Choosing moments to bound the energy of an acyclic C₁₄H₁₆ non-Kekulé diradical in the extended Hubbard model

The molecule is C₁₄H₁₆, with the SMILES [CH2]C(=C)C=C(C([CH2])=C)C(=C)C(=C)C=C. Its 14 carbons, numbered in that order, have one π orbital each, and the 13 bonds are 1–2–3, 4–5–6–7, 9–10, 11–12, 13–14, 2–4, 5–9, 6–8, 9–11 and 11–13. The Hamiltonian is H = −t Σ hᵢⱼ + U Σ nᵢ↑nᵢ↓ + V Σ (nᵢ − 1)(nⱼ − 1), where hᵢⱼ = Σσ (c†ᵢσ cⱼσ + h.c.) hops along a bond. Here t = 1, U = 8 and V = 1.5 on the bonds, so energies are in units of t.

E₀ is the lowest energy of this finite lattice model with 14 π electrons. Which of 10 families of constraints raise a lower bound on it most cheaply?

Bounds are rounded outwards (lower ones down, upper ones up), and in the table of candidates, shares between 1.5% and 2% are rounded down. Unless stated otherwise, gaps and percentages come from the printed numbers.

The Hückel levels are ±2.281, ±1.835, ±1.618, ±1.116, ±0.618, ±0.428 and 0 (twice), so 14 free electrons leave an open shell, with two in the two orbitals at 0, at a total of −15.79. With the interaction, the best determinant found, which breaks spin symmetry with |n↑ − n↓| up to 0.95, gives E₀ ≤ −3.852, and a matrix-product state of bond dimension 200 gives E₀ ≤ −4.946. Their difference, 1.094, serves as the correlation energy.

A ground state makes the matrix ⟨A†B⟩ positive semidefinite for A, B in any list of operators, and has ⟨A†(Σnᵢ − 14)⟩ = 0, so the least ⟨H⟩ under these conditions is a lower bound. The first list has 1, cᵢσ, nᵢ, nᵢ↑nᵢ↓, cᵢ↑cᵢ↓, the spins Sᵢ and their adjoints. Averaging over spin rotations, particle–hole conjugation and the four permutations of the atoms that preserve H leaves 320 unknown moments, and the bound is −15.793, which up to rounding is no better than dropping the interaction. No state has the optimal moments found. They make atom 2 empty, single and double with probabilities p₀ = 0.000, p₁ = 1.000 and p₂ = 0.000, for which Cauchy–Schwarz limits √(⟨h₁₂⟩² + ⟨h₂₃⟩² + ⟨h₂₄⟩²) to √(8p₁)(√p₀ + √p₂) = 0.00, yet they have √(1.281² + 1.281² + 0.836²) = 2.00.

At atom 2 the equations of motion are
  [c₂↑, H] = −c₁↑ − c₃↑ − c₄↑ + 8n₂↓c₂↑ + φc₂↑,
  [n₂↓c₂↑, H] = 8n₂↓c₂↑ + φn₂↓c₂↑ − (n₂↓c₁↑ − S⁻₂c₁↓ + c†₁↓c₂↑c₂↓) − (n₂↓c₃↑ − S⁻₂c₃↓ + c†₃↓c₂↑c₂↓) − (n₂↓c₄↑ − S⁻₂c₄↓ + c†₄↓c₂↑c₂↓),
where φ = 1.5(n₁ − 1) + 1.5(n₃ − 1) + 1.5(n₄ − 1) is the potential of the other atoms.
They suggest some of these 10 candidates, each taken together with adjoints, spin-rotated images and i ↔ j:
- Hubbard operators: nᵢ↓cᵢ↑ on the 14 atoms
- singlet pairs: cᵢ↑cⱼ↓ − cᵢ↓cⱼ↑ on the 13 bonds
- triplet pairs: cᵢ↑cⱼ↑ on the 13 bonds
- spin-dressed electrons: Sᶻᵢcⱼ↑ + S⁻ᵢcⱼ↓ on the 13 bonds
- charge-dressed electrons: nᵢcⱼ↑ on the 13 bonds
- spin twists: Sᵢ×Sⱼ on the 13 bonds
- assisted hops: Σσ (nᵢ,−σ − ½)c†ᵢσ cⱼσ on the 13 bonds
- distant spin dressings: Sᶻᵢcₖ↑ + S⁻ᵢcₖ↓ on the 17 pairs i, k two bonds apart
- distant hops: c†ᵢσ cₖσ′ on the 17 pairs i, k two bonds apart
- two-site density matrices: ρ ⪰ 0 on the 13 bonds

Each round tries every candidate left. The table gives the share of the remaining gap that it closes, and in brackets the moments that it adds. Of those that close at least 2% and a third of the round's largest share, the best per added moment is kept. A row ends when its family is kept. We stop after six rounds. Figures for sets whose bounds aren't printed use unrounded values.

candidate | round 1 | round 2 | round 3 | round 4 | round 5 | round 6
Hubbard operators | 75% (98) | 66% (87)
singlet pairs | 56% (57) | 35% (57) | 0% (57) | 0% (57) | 0% (42) | 0% (42)
triplet pairs | 0% (57) | 0% (57) | 0% (57) | 0% (57) | 0% (42) | 0% (42)
spin-dressed electrons | 0% (222) | 39% (211) | 49% (323) | 44% (491)
charge-dressed electrons | 72% (222) | 54% (211) | 50% (323)
spin twists | 0% (57) | 24% (57) | 6% (57) | 6% (57) | 42% (57)
assisted hops | 56% (659) | 54% (648) | 26% (648) | <0.1% (592) | 1.9% (577) | 7% (577)
distant spin dressings | 0% (317) | 18% (317) | 16% (457) | 25% (713) | 61% (913) | 34% (913)
distant hops | 0% (662) | 13% (662) | 4% (634) | 1% (589) | 47% (544) | 11% (544)
two-site density matrices | 40% (11)

round | added | moments | largest block | seconds for the kept set | E₀ ≥ | gap/correlation energy
1 | two-site density matrices | 331 | 13 | 0.3 | −11.447 | 594%
2 | Hubbard operators | 418 | 24 | 0.2 | −7.188 | 205%
3 | charge-dressed electrons | 741 | 46 | 0.6 | −6.078 | 103%
4 | spin-dressed electrons | 1232 | 68 | 1.6 | −5.582 | 58%
5 | spin twists | 1289 | 68 | 1.8 | −5.313 | 34%
6 | distant spin dressings | 2202 | 96 | 6.2 | −5.188 | 22%

The spin-dressed electrons work together with the two-site density matrices: they raise the bound by under 0.001 in round 1, but by 2.534 in round 2. Once the Hubbard operators are in, the gain from assisted hops falls from 3.520 to 0.580. Leaving one family out of the final set multiplies its gap by 1.03 (two-site density matrices), 5.5 (Hubbard operators), 3.0 (charge-dressed electrons), 3.5 (spin-dressed electrons), 1.02 (spin twists) and 1.52 (distant spin dressings).

Here are some uncertified moments of the optima found, beside the symmetry-averaged trial state's. Some spin correlations are left out.

moment | round 1 | round 2 | round 6 | trial state
⟨n₁↑n₁↓⟩ | 0.044 | 0.026 | 0.027 | 0.027
⟨n₂↑n₂↓⟩ | 0.044 | 0.082 | 0.069 | 0.066
⟨n₄↑n₄↓⟩ | 0.044 | 0.077 | 0.053 | 0.049
⟨n₅↑n₅↓⟩ | 0.044 | 0.087 | 0.070 | 0.062
⟨n₆↑n₆↓⟩ | 0.044 | 0.087 | 0.069 | 0.065
⟨h₁₂⟩ | 1.130 | 0.840 | 0.716 | 0.730
⟨h₂₄⟩ | 1.130 | 0.856 | 0.618 | 0.527
⟨h₄₅⟩ | 1.130 | 1.054 | 0.870 | 0.846
⟨h₅₆⟩ | 1.130 | 0.677 | 0.562 | 0.493
⟨h₅₉⟩ | 1.070 | 0.732 | 0.599 | 0.491
⟨S₁·S₂⟩ | – | – | −0.378 | −0.401
⟨S₂·S₄⟩ | – | – | −0.261 | −0.220
⟨S₄·S₅⟩ | – | – | −0.461 | −0.487
⟨S₅·S₆⟩ | – | – | −0.206 | −0.188

The mean occupations per one-electron orbital, each rounded on its own, are:

level | round 1 | round 2 | round 6 | trial state
−2.281 | 1.955 | 1.863 | 1.699 | 1.672
−1.835 | 1.929 | 1.804 | 1.639 | 1.616
−1.618 | 1.953 | 1.739 | 1.592 | 1.570
−1.116 | 1.920 | 1.654 | 1.534 | 1.511
−0.618 | 1.811 | 1.449 | 1.404 | 1.391
−0.428 | 1.867 | 1.350 | 1.311 | 1.314
0.000 | 1.000 | 1.000 | 1.000 | 1.000
0.428 | 0.133 | 0.650 | 0.689 | 0.686
0.618 | 0.189 | 0.551 | 0.596 | 0.609
1.116 | 0.080 | 0.346 | 0.466 | 0.489
1.618 | 0.047 | 0.261 | 0.408 | 0.430
1.835 | 0.070 | 0.196 | 0.361 | 0.384
2.281 | 0.045 | 0.137 | 0.301 | 0.328

With the multipliers checked in interval arithmetic, the families kept give −5.188 ≤ E₀ ≤ −4.946. For other values of V, here is the bracket with the first list and Hubbard operators, and the share of it that one more family closes.

V | 0 | 1 | 2 | 4 | 8
E₀ ≤ | −4.174 | −4.661 | −5.267 | −7.228 | −49.430
E₀ ≥ | −5.500 | −6.816 | −8.784 | −17.083 | −53.063
singlet pairs | 0% | 0% | 0% | <0.1% | 0%
triplet pairs | 0% | 0% | 0% | 0% | 0%
spin-dressed electrons | 60% | 38% | 22% | 7% | 3%
charge-dressed electrons | 21% | 50% | 64% | 68% | 90%
spin twists | 0% | 0% | 0% | 0% | 0%
assisted hops | 0% | 5% | 7% | 10% | 0.4%
distant spin dressings | 23% | 20% | 15% | 3% | 0.4%
distant hops | 0% | 0.1% | 0.4% | 1% | 1%
two-site density matrices | 0% | 14% | 22% | 32% | 7%